A Peierls distortion of the Hubbard model on the orthogonal-dimer chain at n = 1

Spin-½ electrons move on an infinite one-dimensional lattice with sites A, B, C and D in each cell. Each cell's bonds, with the far end's cell offset in brackets, are of three types:
  α (sides): A–B, A–C, B–D, C–D
  β (dimers): B–C
  γ (dimers): D–A(1)
Each site has three bonds.

  H = −Σ_bonds t T_ij + Σ_sites U d_i,

with T_ij = Σ_σ (c†_iσ c_jσ + h.c.), n_i = n_i↑ + n_i↓ and d_i = n_i↑ n_i↓. Here t = 1 and U = 2. There is n = 1 electron per site, and e is the ground-state energy per site. A static distortion multiplies t by 1 + u on A–B and C–D, and by 1 − u on A–C and B–D, at an elastic cost Ku² per site, with |u| ≤ 1. For which K does the minimum of Φ = e(u) + Ku² provably lie at u ≠ 0, and where?

Bounds on e, Φ and |u| are rounded outwards (lower ones down, upper ones up), and the limits on K down. Gaps come from the printed numbers.

Lower bounds come from Anderson's argument. In a symmetry-averaged state equivalent terms have equal means, so one cell of H − μ Σ n_i has the same mean as any cluster operator h with the same total coefficient for each type of term. That mean is at least the lowest level of h over all particle numbers. The equivalent sites are A ~ D and B ~ C. At u ≠ 0 only the symmetries that keep the distortion count, so some types split. The coefficients are optimized on the sites B0 C0 D0 A1, and then on A0 B0 C0 D0 A1 B1 C1 D1, there with T_ij and S_i·S_j allowed on further pairs (S_i the spin at i), in 6 s a point. Sites are named by position, so B1 is site B of cell 1. Upper bounds are from matrix-product states of bond dimension up to 56. The gap between the two is given relative to the energy 0.9394 that the undistorted trial state gains over uncorrelated sites, filled at random so as to minimize just the on-site terms. These have energy 0.

At u = 0, with sites numbered from 1 as listed, the coefficients on four sites, at μ = 1.68, round to
  h = −4(T_13 + T_23)/2 − T_12 − T_34 + 3.99 d_3 + 0.01 d_4 + 4(d_1 + d_2)/2 − 3.55 n_3 + 0.19 n_4 − 3.36(n_1 + n_2)/2.
With 0, 1, 2, … electrons the lowest levels are about 0.00, −6.07, −11.00, −11.24, −11.385, −11.355, −10.37, −8.42, −5.44. The proved minimum gives e ≥ [−11.3854 + 1.68 × 4]/4 ≥ −1.1664. A separate certificate, not shown, has less rounded coefficients, and its own minimum over all particle numbers gives −1.1661.

At u = 0.5, the coefficients on four sites, at μ = 1.85, round to
  h = −3 T_23 − T_13 − T_12 − T_34 + 3.64 d_3 + 0.36 d_4 + 0.14 d_1 + 3.86 d_2 − 3.64 n_3 − 0.06 n_4 − 0.46 n_1 − 3.24 n_2.
The levels are about 0.00, −6.84, −12.29, −12.65, −12.887, −12.72, −12.39, −10.27, −6.80. The proved minimum gives e ≥ [−12.8869 + 1.85 × 4]/4 ≥ −1.3718.

The table's other lower bounds, including all those on 8 sites, come from separate certificates that are not shown. Unless stated otherwise, what follows uses the better lower bound in each row.
u | lower bound, 4 sites | lower bound, 8 sites | upper bound | gap
0 | −1.1661 | −0.9832 | −0.9394 | 4.7%
0.1 | −1.1721 | −1.0000 | – | –
0.2 | −1.1922 | −1.0441 | −1.0215 | 2.4%
0.3 | −1.2390 | −1.1058 | −1.0884 | 1.9%
0.4 | −1.3014 | −1.1778 | −1.1629 | 1.6%
0.5 | −1.3718 | −1.2556 | −1.2424 | 1.4%
0.6 | −1.4476 | −1.3374 | −1.3257 | 1.2%
0.8 | −1.6104 | −1.5089 | −1.4996 | 0.99%
1 | −1.7830 | −1.6876 | – | –

The lattice distorts if some trial state has Φ below the lower bound at u = 0:
  u = 0.2: (−0.9832 + 1.0215)/0.2² proves it for K < 0.957
  u = 0.3: (−0.9832 + 1.0884)/0.3² proves it for K < 1.168
  u = 0.4: (−0.9832 + 1.1629)/0.4² proves it for K < 1.123
  u = 0.5: (−0.9832 + 1.2424)/0.5² proves it for K < 1.036
  u = 0.6: (−0.9832 + 1.3257)/0.6² proves it for K < 0.951
  u = 0.8: (−0.9832 + 1.4996)/0.8² proves it for K < 0.806
So u ≠ 0 for every K < 1.168. The bound from four sites would reach K < 0.521. If the trial energy at u = 0 were exact, the limit would be 2.052.

A symmetry reverses u, and e is concave in u since H is linear in it. So between grid points e lies above the chords of the lower bounds. At K = 0.94 the best trial state has Φ ≤ −1.1629 + 0.94 × 0.4² ≤ −1.0125.
range of u | slope of the chord | Φ is at least | verdict
0 to 0.1 | −0.168 | −0.9908 | excluded
0.1 to 0.2 | −0.441 | −1.0065 | excluded
0.2 to 0.3 | −0.617 | −1.0212 | possible
0.3 to 0.4 | −0.72 | −1.0277 | possible
0.4 to 0.5 | −0.778 | −1.0276 | possible
0.5 to 0.6 | −0.818 | −1.0206 | possible
0.6 to 0.8 | −0.8575 | −0.9990 | excluded
0.8 to 1 | −0.8935 | −0.9073 | excluded
Solving for the crossings, and rounding outwards, leaves 0.22 ≤ |u| ≤ 0.55.

At K = 0.64, u = 0.6 gives Φ ≤ −1.0953, which leaves 0.49 ≤ |u| ≤ 0.83. At K = 2, u = 0.2 gives Φ ≤ −0.9415, which leaves |u| ≤ 0.27. At K = 6, u = 0 gives Φ ≤ −0.9394, which leaves |u| ≤ 0.11.